Contact wells on a network of wires

A network has the vertices A, B, C, D, E, wires of lengths AB = 1, AC = 2, AD = 2, AE = 1 and CE = 2, and one infinite lead at A, one infinite lead at B and two infinite leads at D. A continuous ψ on it has the energy ∫ψ′² − Σgᵢψ(i)², with g = (1/2, 1/2, 3/2, −1/2, 3/2) at the vertices. Enclose the lowest energy E₀.

Bounds are rounded outwards (lower ones down, upper ones up). Gaps and percentages come from the rounded numbers as printed.

At fixed values v on the wells, the least ∫(ψ′² + κ²ψ²) is κv·Mv. A stretch of length L adds coth κL to M's diagonal at both ends and −1/sinh κL between them, and a half-line adds 1. So E₀ ≥ −κ² exactly when κM − diag g ≥ 0, and as no off-diagonal entry is positive it is enough that κ(Mv)ᵢ ≥ gᵢvᵢ for one positive v. Rational e^κ makes M rational.

κ = ln(7/2) gives (coth, 1/sinh) = (53/45, 28/45) for L = 1 and (2417/2385, 392/2385) for L = 2. With v = (1, 1, 1, 1, 1),
  (1817/477) ln(7/2) ≥ 1/2, as (Mv)₁ = 4279/795 − 28/45 − 392/2385 − 392/2385 − 28/45 = 1817/477
  (14/9) ln(7/2) ≥ 1/2, as (Mv)₂ = −28/45 + 98/45 = 14/9
  (90/53) ln(7/2) ≥ 3/2, as (Mv)₃ = −392/2385 + 4834/2385 − 392/2385 = 90/53
  (151/53) ln(7/2) ≥ −1/2, as (Mv)₄ = −392/2385 + 7187/2385 = 151/53
  (670/477) ln(7/2) ≥ 3/2, as (Mv)₅ = −28/45 − 392/2385 + 1742/795 = 670/477
so E₀ ≥ −ln²(7/2) > −1.570.

κ = ln(5/2) gives (coth, 1/sinh) = (29/21, 20/21) for L = 1 and (641/609, 200/609) for L = 2. With v = (1, 1, 3, 1, 3),
  (151/203) ln(5/2) ≥ 1/2, as (Mv)₁ = 1191/203 − 20/21 − 200/203 − 200/609 − 20/7 = 151/203
  (10/7) ln(5/2) ≥ 1/2, as (Mv)₂ = −20/21 + 50/21 = 10/7
  (3046/609) ln(5/2) ≥ 9/2, as (Mv)₃ = −200/609 + 1282/203 − 200/203 = 3046/609
  (79/29) ln(5/2) ≥ −1/2, as (Mv)₄ = −200/609 + 1859/609 = 79/29
  (3266/609) ln(5/2) ≥ 9/2, as (Mv)₅ = −20/21 − 200/203 + 1482/203 = 3266/609
so E₀ ≥ −ln²(5/2) > −0.840.

κ = ln(7/3) gives (coth, 1/sinh) = (29/20, 21/20) for L = 1 and (1241/1160, 441/1160) for L = 2. Then v = (1, 1, 4, 0, 3) has Mv = (37/116, 7/5, 2041/290, −441/1160, 5787/1160), and κv·Mv = (37/116 + 7/5 + 4082/145 + 17361/1160) ln(7/3) < 1/2 + 1/2 + 24 + 27/2 = Σgv². So E₀ ≤ −ln²(7/3) < −0.717.

So −0.840 ≤ E₀ ≤ −0.717, a gap of 16% of |E₀|. Numerically (uncertified) E₀ ≈ −0.7459. On the same scale the lower bounds −1.570 and −0.840 miss it by 110% and 13%, and the upper by 3.9%.